Quantum free energy of a crystal with the L1₂ structure at T = 1/4

An infinite crystal has lattice vectors (2, 0, 0), (0, 2, 0) and (0, 0, 2), with A of mass 2 at (0, 0, 0) and B of mass 1 at (0, 1, 1), (1, 0, 1), (1, 1, 0). Each pair along a unit vector n has energy ½κ(n·(u − u′))² in its displacements, with κ = 6 at distance √2 and κ = 1 at distance 2. With ħ and Boltzmann's constant 1, bound W, the excess of the quantum over the classical free energy per mode.

Bounds are rounded outwards (lower ones down, upper ones up), and the gaps between them come from the printed numbers.

W is the mean of g = T ln(sinh y/y), y = 2√x, over the eigenvalues x = ω² of D, the matrix of force constants with each row divided by the mass of its site. As a sum of T ln(1 + x/ν²) over Matsubara frequencies ν, g(x) has derivatives of alternating sign. Since (a − b)² ≤ 2a² + 2b² for each spring, x is at most twice the highest ω² of one atom with the rest clamped, so x ≤ 52.

Site A has twelve springs of 6 to mass 1 and six springs of 1 to mass 2, so its own block of D has eigenvalues 13, 13, 13 and it adds to tr D² 3×13² + 12×18 + 6×1/4 = 1449/2.
Each of the three sites B has four springs of 6 to mass 2, eight springs of 6 to mass 1 and six springs of 1 to mass 1, so its own block of D has eigenvalues 26, 26, 26 and it adds to tr D² 3×26² + 4×18 + 8×36 + 6×1 = 2394.

For k = 0, 1, …, the moments mₖ = ⟨xᵏ⟩ begin 1, 91/4, 5271/8, 174761/8, 25084595/32, 945395643/32, 73631050791/64. The means of (52 − x)xᵏ begin 117/4, 4193/8, 99331/8, 11265693/32, 359003297/32, 24690096081/64.

A Gauss, Radau or Lobatto rule replaces the spectrum by a few weighted nodes with the same moments up to order K, fixing none, one or both ends of x's range as nodes. The others are the roots of a polynomial that is orthogonal under the weight which vanishes at those ends. The rule integrates a Hermite interpolant of g, whose remainder has one sign, so rules with a node at 0 give lower bounds and the others upper bounds.
K = 1: Lobatto gives (9/16) g(0) + (7/16) g(52), so W ≥ 1.209.
   Gauss gives g(91/4), so W ≤ 1.648.
K = 2: Radau gives (323/1506) g(0) + 0.7855 g(753/26), so W ≥ 1.510.
   Radau gives 0.85824 g(4193/234) + 0.14176 g(52) ≈ 1.2095 + 0.3920, so W ≤ 1.602.
K = 3: Lobatto gives 0.1370 g(0) + 0.7815 g(23.69) + 0.08147 g(52) ≈ 0 + 1.322 + 0.225, so W ≥ 1.547.
   Gauss, from the roots of 9044x² − 438766x + 4023061, gives 0.56289 g(12.275) + 0.4371 g(36.24) ≈ 0.615 + 0.968, so W ≤ 1.583.
K = 4: Radau, from the roots of x² − 54.7304x + 624.852, gives 0.06179 g(0) + 0.6004 g(16.23) + 0.33780 g(38.501) ≈ 0 + 0.79216 + 0.77679, so W ≥ 1.568.
   Radau, from the roots of x² − 42.836x + 343.08, gives 0.4689 g(10.66) + 0.4976 g(32.17) + 0.03347 g(52) ≈ 0.464 + 1.023 + 0.093, so W ≤ 1.580.

Gaps are relative to the last row's midpoint, W ≈ 1.58, and some odd K are skipped.
K | W ≥ | W ≤ | gap/W
5 | 1.5724 | 1.5778 | 0.34%
6 | 1.5750 | 1.5773 | 0.15%
7 | 1.5757 | 1.5770 | 0.082%
8 | 1.57619 | 1.57678 | 0.037%
10 | 1.57645 | 1.57664 | 0.012%
12 | 1.576534 | 1.576593 | 0.0037%
These rules and 12 exact moments took 2 s. The Wigner–Kirkwood series begins 91/24 − 1757/120 + 349522/2835 − 5016919/3780 ≈ −1215, with growing terms. Over a range of T, K = 8 gives:
T | W ≥ | W ≤
1 | 0.792799 | 0.792800
1/2 | 1.207176 | 1.207214
1/4 | 1.57619 | 1.57678
1/8 | 1.8460 | 1.8478
1/16 | 2.0236 | 2.0267

The derivatives of √x alternate too, so the K = 12 rules put the zero-point energy per mode at 2.2900 ≤ ⟨ω⟩/2 ≤ 2.2916.